A particle in a polyiamond of twelve triangles

·· ·· ▲A ▼B ▲C ▼D ▲E
▼F ▲G ▼H ▲I ▼J ▲K ··
·· ·· ·· ·· ·· ▼L ··

These equilateral triangles of side 1 are joined along their common edges. Bound the lowest eigenvalue λ₁ of the continuum −∇² with hard walls. Is the uncorrected Crouzeix–Raviart level a lower bound?

Bounds are rounded outwards (lower ones down, upper ones up), and the tabulated levels μ are rounded down. Gaps and percentages come from the printed numbers.

The area is 3√3, so Faber–Krahn gives λ₁ ≥ 3.496. Along the three lattice directions, chord lengths ℓ are at most (3, 3, 2) in B, C and J; (3, 2, 2) in A, H and I; (3, 3, 1) in K. Each chord costs at least π²/ℓ², |∇ψ|² is 2/3 of the three squared derivatives' sum, and no triangle, listed or not, has a smaller Σ1/ℓ² than the first, so λ₁ ≥ (2π²/3)(1/9 + 1/9 + 1/4) ≥ 3.107.

Crouzeix–Raviart functions are linear on each triangle and match only at edge midpoints. Their lowest level μ obeys μu = 16u − 4s, where s sums u over the other edges of an edge's two triangles. By Collatz–Wielandt, the largest s/u for any positive u on the 12 inner edges bounds μ from below:

edge | u | s | s/u ≤
AB | 37 | 44 + 63 = 107 | 2.892
AH | 44 | 37 + 38 + 52 = 127 | 2.887
BC | 63 | 37 + 59 + 87 = 183 | 2.905
CD | 59 | 63 + 87 + 21 = 171 | 2.899
CJ | 87 | 63 + 59 + 69 + 61 = 252 | 2.897
DE | 21 | 59 | 2.810
FG | 14 | 38 | 2.715
GH | 38 | 44 + 14 + 52 = 110 | 2.895
HI | 52 | 44 + 38 + 69 = 151 | 2.904
IJ | 69 | 87 + 52 + 61 = 200 | 2.899
JK | 61 | 87 + 69 + 21 = 177 | 2.902
KL | 21 | 61 | 2.905

So μ ≥ 16 − 4×61/21 = 92/21, from BC and KL. Liu's bound 1/λ₁ ≤ 1/μ + (0.1893h)² allows for what such functions miss on triangles of side h. With h = 1 it gives λ₁ ≥ 3.786. From above, take a continuous piecewise linear ψ with these values on the lattice with h = 1/2, where dots lie on the wall:

             ·   ·   ·   ·   ·
           ·  11  14   8   2   ·
 ·   ·   ·  13  20  16   ·   ·   ·
   ·   2   7  13  14   8   ·
     ·   ·   ·   ·   ·   2   ·
                       ·   ·
                         ·

With Σψ² = 1696 and Σψψ′ = 3424 over neighbouring pairs, λ₁ ≤ 32(5088 − 3424)/(5088 + 3424) ≤ 6.256. On finer meshes, the same two methods give:

h | edges | μ | lower | upper | gap/upper | time
1/2 | 60 | 5.0794 | 4.858 | 6.248 | 22% | 9 ms
1/4 | 264 | 5.333 | 5.270 | 5.711 | 7.7% | 10 ms
1/8 | 1104 | 5.42547 | 5.409 | 5.556 | 2.6% | 30 ms
1/16 | 4512 | 5.45929 | 5.4551 | 5.5071 | 0.94% | 0.2 s (also bounding λ₂ to λ₅)

Given λ₂ ≥ 11.1 from the last mesh, Lehmann–Goerisch with 1345 quartic functions narrows this to 5.48064 ≤ λ₁ ≤ 5.48084.

At h = 1, μ ≈ 4.415. With λ₁ ≈ 5.4807, and from h = 1 to 1/16, μ/λ₁ − 1 is −19%, −7.3%, −2.7%, −1.0% and −0.39%. So μ isn't seen to exceed λ₁ on these meshes, though only Liu's term guarantees a bound. That term accounts for 36% of the slack at h = 1/2 and 16% at 1/16.